A quantum Hall bilayer at total filling 2/3 of the n = 3 Landau level, with Yukawa repulsion

Spin-polarized electrons, half in each of two infinite planes, are confined to the n = 3 Landau level, at total filling ν = 2/3, with no tunnelling. Lengths are in magnetic lengths ℓ, and energies in e²/ℓ. The pair potential is v(r) = exp(−0.3r)/r, with transform v̂(k) = 2π/√(k² + 0.09). The level's form factor is F = 1 − (3/2)x + (3/8)x² − (1/48)x³, with x = k². Between the layers it is v_o = v(√(r² + d²)), for separations d = 0.4, 1.5 and 5. We bound ε, the least interaction energy per particle less the uniform mean field, in this projected model.

Bounds are rounded outwards: lower ones and their terms down, and upper ones (the trial states' energies) up. Gaps and percentages come from the printed numbers.

A particle has on average aₘ ≥ 0 partners of relative angular momentum m in its own layer, and bₘ ≥ 0 in the other. The guiding centres Rⱼ have three nonnegative structure factors s = ⟨|Σⱼσⱼ exp(ik·Rⱼ)|²⟩/N, averaged over angles. In s₊, σ = 1 and the mean density's peak is removed; in s₋, σ = ±1 by layer; and in sₓ, σ flips the layer. With [f] = ∫s f exp(−x/2) dx, x = k² and Laguerre's Lₘ(x),

aₘ = 2/3 − 2(−1)ᵐ + ([Lₘ]₊ + [Lₘ]₋)/2, bₘ = 2/3 + ([Lₘ]₊ − [Lₘ]₋)/2, [Lₘ]ₓ = (−1)ᵐ(2 − bₘ).

The last relation holds because swapping a pair's labels is, by the statistics, swapping its positions. Likewise aₘ = 0 for even m. With U_± = F²(v̂ ± v̂_o)/(8π), ε = ε₀ + ([U₊]₊ + [U₋]₋)/2, where ε₀ = −½∫(U₊ + U₋) exp(−x/2) dx = −0.26225, rounded down. Since s ≥ 0, any W ≤ U has [W] ≤ [U], and any Y ≥ 0 has [Y] ≥ 0. A certificate is a W whose moment the constraints bound from below. Interval arithmetic proves each inequality for all x > 0.

d = 0.4.
W₊ = 0.0233L₀ + 0.0145L₂ − 0.00005L₃ + 0.01225L₄ + 0.0018L₅ + 0.02155L₆ + 0.00265L₇ = 0.076 − 0.2347x + 0.48475x²/2 − 0.5907x³/6 + 0.43725x⁴/24 − 0.18675x⁵/120 + 0.0401x⁶/720 − 0.00265x⁷/5040 ≤ U₊
W₋ = 0.0176L₀ + 0.0106L₂ + 0.00005L₃ + 0.00925L₄ + 0.0018L₅ + 0.01615L₆ + 0.00175L₇ = 0.0572 − 0.1765x + 0.36325x²/2 − 0.4393x³/6 + 0.32175x⁴/24 − 0.13545x⁵/120 + 0.0284x⁶/720 − 0.00175x⁷/5040 ≤ U₋
Y = 0.0002L₀ + 0.0001L₂ − 0.0001L₃ = 0.0002 + 0.0001x − 0.0002x²/2 + 0.0001x³/6 ≥ 0

x | 0.5 | 0.8 | 0.9 | 2.5 | 4.7 | 5.5 | 6.1 | 10.5
U₊ | 0.0657 | 0.0004 | 0.0016 | 0.1269 | 0.0008 | 0.0578 | 0.1590 | 0.5994
W₊ | 0.0080 | −0.0001 | 0.0004 | 0.0388 | 0.0003 | 0.0379 | 0.1023 | 0.4315
U₋ | 0.0100 | 0.0001 | 0.0003 | 0.0395 | 0.0003 | 0.0255 | 0.0732 | 0.3430
W₋ | 0.0060 | −0.0001 | 0.0002 | 0.0300 | −0.0011 | 0.0249 | 0.0718 | 0.3378
Y | 0.0002 | 0.0002 | 0.0002 | 0.0001 | 0.0002 | 0.0005 | 0.0009 | 0.0095

So [W₊]₊ + [W₋]₋ − [Y]ₓ = 0.2336 − 0.152ν + 0.0059b₀ + 0.004b₂ + 0.003b₄ + 0.0036a₅ + 0.0054b₆ + 0.0044a₇ + 0.0009b₇, and ε ≥ −0.26225 + 0.06613 = −0.19612.

d = 1.5.
W₊ = 0.0234L₀ + 0.0148L₂ + 0.0112L₄ + 0.0033L₅ + 0.0206L₆ + 0.00315L₇ = 0.07645 − 0.23655x + 0.49015x²/2 − 0.60005x³/6 + 0.44695x⁴/24 − 0.19305x⁵/120 + 0.04265x⁶/720 − 0.00315x⁷/5040 ≤ U₊
W₋ = 0.0233L₀ + 0.0147L₂ + 0.0112L₄ + 0.0033L₅ + 0.0206L₆ + 0.00315L₇ = 0.07625 − 0.23635x + 0.49005x²/2 − 0.60005x³/6 + 0.44695x⁴/24 − 0.19305x⁵/120 + 0.04265x⁶/720 − 0.00315x⁷/5040 ≤ U₋

x | 0.5 | 0.8 | 2.2 | 4.9 | 5 | 6.6 | 10.9 | 11.1
U₊ | 0.04985 | 0.00028 | 0.09107 | 0.00476 | 0.00840 | 0.2061 | 0.3756 | 0.3197
W₊ | 0.00806 | −0.00003 | 0.03722 | 0.00466 | 0.00825 | 0.1834 | 0.3729 | 0.3173
U₋ | 0.02591 | 0.00017 | 0.07401 | 0.00444 | 0.00785 | 0.1978 | 0.3704 | 0.3155
W₋ | 0.00794 | −0.00010 | 0.03722 | 0.00424 | 0.00780 | 0.1824 | 0.3689 | 0.3131

So [W₊]₊ + [W₋]₋ = 0.2538 − 0.1529ν + 0.0001b₀ + 0.0001b₂ + 0.0066a₅ + 0.0063a₇, and ε ≥ −0.26225 + 0.07593 = −0.18632.

d = 5.
W₊ = 0.023L₀ + 0.0145L₂ + 0.011L₄ + 0.0035L₅ + 0.0205L₆ + 0.003L₇ = 0.0755 − 0.2345x + 0.486x²/2 − 0.594x³/6 + 0.441x⁴/24 − 0.1895x⁵/120 + 0.0415x⁶/720 − 0.003x⁷/5040 ≤ U₊
W₋ = W₊ ≤ U₋

x | 0.5 | 0.8 | 1.8 | 5 | 6.5 | 11 | 15
U₊ | 0.03869 | 0.00023 | 0.06696 | 0.00813 | 0.1834 | 0.3457 | 3.560
W₊ | 0.00772 | −0.00024 | 0.02833 | 0.00658 | 0.1630 | 0.3433 | 3.004
U₋ | 0.03706 | 0.00023 | 0.06682 | 0.00813 | 0.1834 | 0.3457 | 3.560

So [W₊]₊ + [W₋]₋ = 0.25 − 0.151ν + 0.007a₅ + 0.006a₇, and ε ≥ −0.26225 + 0.07466 = −0.18759.

Upper bounds come from Hartree–Fock states. In a coherent one every electron is in the layers' even superposition, and in a staggered one each layer has its own shifted copy of the pattern.

State | d = 0.4 | d = 1.5 | d = 5
coherent uniform occupation | −0.1364 | −0.1094 | −0.0919
coherent stripes | −0.1687 (period 7) | −0.1356 (period 7.1) | −0.1110 (period 7.1)
coherent triangular Wigner crystal | −0.1578 (of holes) | −0.1285 (of holes) | −0.1047 (of holes)
coherent triangular crystal of 2-particle bubbles | −0.1653 (of holes) | −0.1334 (of holes) | −0.1091 (of holes)
coherent triangular crystal of 3-particle bubbles | −0.1714 (of holes) | −0.1376 (of holes) | −0.1126 (of holes)
coherent triangular crystal of 4-particle bubbles | −0.1684 (of holes) | −0.1353 (of holes) | −0.1110 (of holes)
coherent triangular crystal of 5-particle bubbles | −0.1601 (of holes) | −0.1290 (of holes) | −0.1064 (of holes)
staggered stripes | −0.1590 (period 12.9) | −0.1557 (period 7.1) | −0.1558 (period 7.1)
staggered triangular Wigner crystal | −0.1376 | −0.1313 | −0.1299
staggered square Wigner crystal | −0.1465 | −0.1370 | −0.1354
staggered square crystal of 2-particle bubbles | −0.1502 | −0.1505 | −0.1502

Optimized lower bounds follow, first from the pair constraints up to a given m, and last with one group of them left out.

Constraints | d = 0.4 | d = 1.5 | d = 5 | Time
s ≥ 0 alone | −0.2623 | −0.2623 | −0.2623 | –
m ≤ 1 | −0.2623 | −0.2623 | −0.2623 | 0.07 s
m ≤ 3 | −0.2623 | −0.2623 | −0.2623 | 0.08 s
m ≤ 5 | −0.2623 | −0.2623 | −0.2623 | 0.1 s
m ≤ 7 | −0.1952 | −0.1862 | −0.1861 | 0.3 s
m ≤ 11 | −0.1949 | −0.1845 | −0.1843 | 0.5 s
m ≤ 15 | −0.1947 | −0.1844 | −0.1842 | 0.5 s
m ≤ 19 | −0.1947 | −0.1844 | −0.1842 | 0.6 s
m ≤ 19 without the statistics' zeros | −0.1947 | −0.1847 | −0.1845 | –
m ≤ 18 without aₘ ≥ 0 | −0.1976 | −0.1927 | −0.1927 | –
m ≤ 19 without bₘ ≥ 0 | −0.1992 | −0.1845 | −0.1842 | –
m ≤ 19 without sₓ ≥ 0 | −0.1948 | −0.1844 | −0.1842 | –

With gaps relative to the best trial energy:
At d = 0.4, −0.1947 ≤ ε ≤ −0.1714 (14%).
At d = 1.5, −0.1844 ≤ ε ≤ −0.1557 (18%).
At d = 5, −0.1842 ≤ ε ≤ −0.1558 (18%).

The first amplitudes at the relaxations' optima are uncertified, and 0 means under 0.0005.

m | 0 | 1 | 2 | 3 | 4 | 5 | 6 | 7
pseudopotential Vₘ in a layer | 0.258 | 0.145 | 0.160 | 0.122 | 0.137 | 0.109 | 0.131 | 0.0814
d = 0.4, Vₘ across | 0.205 | 0.138 | 0.131 | 0.114 | 0.110 | 0.0986 | 0.0928 | 0.0740
d = 0.4, aₘ | 0 | 1.96 | 0 | 0.04 | 0 | 0 | 0 | 0
d = 0.4, bₘ | 0 | 0.71 | 0 | 2.68 | 0 | 1.86 | 0 | 0
d = 1.5, Vₘ across | 0.117 | 0.0964 | 0.0855 | 0.0770 | 0.0697 | 0.0628 | 0.0560 | 0.0493
d = 1.5, aₘ | 0 | 1.97 | 0 | 0 | 0 | 0 | 0 | 0
d = 1.5, bₘ | 0 | 1.24 | 0 | 1.21 | 0.49 | 2.63 | 0 | 0
d = 5, Vₘ across | 0.0261 | 0.0239 | 0.0220 | 0.0203 | 0.0187 | 0.0172 | 0.0159 | 0.0147
d = 5, aₘ | 0 | 1.99 | 0 | 0 | 0 | 0 | 0 | 0
d = 5, bₘ | 0 | 0.09 | 1.16 | 2.04 | 0.38 | 0.74 | 0.52 | 1.64